Adding strictly correlated atoms to 5 sites of a square lattice

A finite lattice model has any number of atoms, at most one per site. The sites are A (1,0), B (2,0), C (0,1), D (1,1), E (2,1):

    A B
  C D E

The soft-core pair energy 100/(1 + r⁶/8) is rounded to w = 89, 50, 11, 6 at squared distances r² = 1, 2, 4, 5. For 0 ≤ x ≤ 1 the mean occupations are ρ = A 0.6, B x, C 0.9, D 0.9, E x. A plan is a mixture of configurations (lists of occupied sites) with these means, and V(x) is the least mean repulsion of any plan.

The pair energies are
   B  C  D  E
A 89 50 89 50
B     6 50 89
C       89 11
D          89

Lower bounds. For a potential u on the sites, let c be the least of repulsion minus summed u over the 32 configurations. Averaging over a plan gives V(x) ≥ c + Σ u_i ρ_i(x), a line of slope u_B + u_E. Each u below is optimal at the stated x, and a configuration that attains c is in brackets.
1. At x = 0, u = (139, 56, 139, 178, 61) has c = 228 − 456 = −228 (ACD) and Σuρ = 368.7 + 117x, so V ≥ 140.7 + 117x.
2. At x = 1, u = (278, 234, 156, 317, 239) has c = 612 − 1224 = −612 (ABCDE) and Σuρ = 592.5 + 473x, so V ≥ −19.5 + 473x.
3. Lines 1 and 2 cross at x = 0.45, where u = (228, 145, 150, 267, 150) has c = 373 − 790 = −417 (ABCD) and Σuρ = 512.1 + 295x, so V ≥ 95.1 + 295x.
4. Lines 1 and 3 cross at x ≈ 0.26, where u = (178, 95, 139, 256, 139) has c = 228 − 573 = −345 (ACD) and Σuρ = 462.3 + 234x, so V ≥ 117.3 + 234x.
5. Lines 2 and 3 cross at x ≈ 0.64, where u = (228, 184, 150, 267, 189) has c = 373 − 829 = −456 (ABCD) and Σuρ = 512.1 + 373x, so V ≥ 56.1 + 373x.
6. Lines 1 and 4 cross at x = 0.2, where u = (139, 56, 139, 217, 100) has c = 228 − 495 = −267 (ACD) and Σuρ = 403.8 + 156x, so V ≥ 136.8 + 156x.
7. Lines 3 and 4 cross at x ≈ 0.36, where u = (189, 106, 150, 267, 150) has c = 378 − 756 = −378 (ACDE) and Σuρ = 488.7 + 256x, so V ≥ 110.7 + 256x.
8. Lines 2 and 5 cross at x ≈ 0.76, where u = (272, 228, 150, 311, 233) has c = 373 − 961 = −588 (ABCD) and Σuρ = 578.1 + 461x, so V ≥ −9.9 + 461x.

Upper bounds. At both ends, and wherever the highest line changes, a plan attains it:
x = 0: 0.4 ACD + 0.4 CD + 0.1 AC + 0.1 AD costs 0.4·228 + 0.4·89 + 0.1·50 + 0.1·89 = 140.7.
Lines 1 and 6, x = 3.9/39 = 0.1: 0.4 ACD + 0.3 CD + 0.1 ACE + 0.1 AD + 0.1 BCD costs 0.4·228 + 0.3·89 + 0.1·111 + 0.1·89 + 0.1·145 = 152.4.
Lines 6 and 4, x = 19.5/78 = 0.25: 0.4 ACD + 0.25 BCD + 0.15 CDE + 0.1 ACE + 0.1 AD costs 0.4·228 + 0.25·145 + 0.15·189 + 0.1·111 + 0.1·89 = 175.8.
Lines 4 and 7, x = 6.6/22 = 0.3: 0.4 ACD + 0.3 BCD + 0.1 ACE + 0.1 ADE + 0.1 CDE costs 0.4·228 + 0.3·145 + 0.1·111 + 0.1·228 + 0.1·189 = 187.5.
Lines 7 and 3, x = 15.6/39 = 0.4: 0.4 BCD + 0.2 ACD + 0.2 ACDE + 0.1 ACE + 0.1 ADE costs 0.4·145 + 0.2·228 + 0.2·378 + 0.1·111 + 0.1·228 = 213.1.
Lines 3 and 5, x = 39/78 = 0.5: 0.4 BCD + 0.3 ACDE + 0.1 ABCD + 0.1 ACE + 0.1 ADE costs 0.4·145 + 0.3·378 + 0.1·373 + 0.1·111 + 0.1·228 = 242.6.
Lines 5 and 8, x = 66/88 = 0.75: 0.4 BCDE + 0.25 ABCD + 0.15 ACDE + 0.1 ABCE + 0.1 ADE costs 0.4·334 + 0.25·373 + 0.15·378 + 0.1·295 + 0.1·228 = 335.85.
Lines 8 and 2, x = 9.6/12 = 0.8: 0.4 BCDE + 0.2 ABCD + 0.2 ACDE + 0.1 ABCE + 0.1 ABDE costs 0.4·334 + 0.2·373 + 0.2·378 + 0.1·295 + 0.1·456 = 358.9.
x = 1: 0.4 ABCDE + 0.4 BCDE + 0.1 ABCE + 0.1 ABDE costs 0.4·612 + 0.4·334 + 0.1·295 + 0.1·456 = 453.5.
Mixing neighbouring plans attains it in between, so V is exact throughout. Its greatest sag below its end-to-end chord is 54.5, and relative to that the largest gap was 63% with 2 lines, 21% with 3 or 4, 7.2% with 5, 2.6% with 6 and 0.97% with 7.

At a kink two potentials are optimal, so their difference stops a combination of counts n from fluctuating:
x | slope | in every optimal plan
0.1 | 117 → 156 | n(DE) = 1
0.25 | 156 → 234 | n(ABDE) = 2
0.3 | 234 → 256 | n(ABCDE) = 3
0.4 | 256 → 295 | n(AB) = 1
0.5 | 295 → 373 | n(BE) = 1
0.75 | 373 → 461 | n(ABDE) = 3
0.8 | 461 → 473 | n(ABCDE) = 4
For any bias b between 373 and 461, V(x) − bx is least at x = 0.75. Of the slope's overall rise of 356, the kinks where the total number is sharp carry 22 at x = 0.3 (three atoms) and 12 at x = 0.8 (four atoms).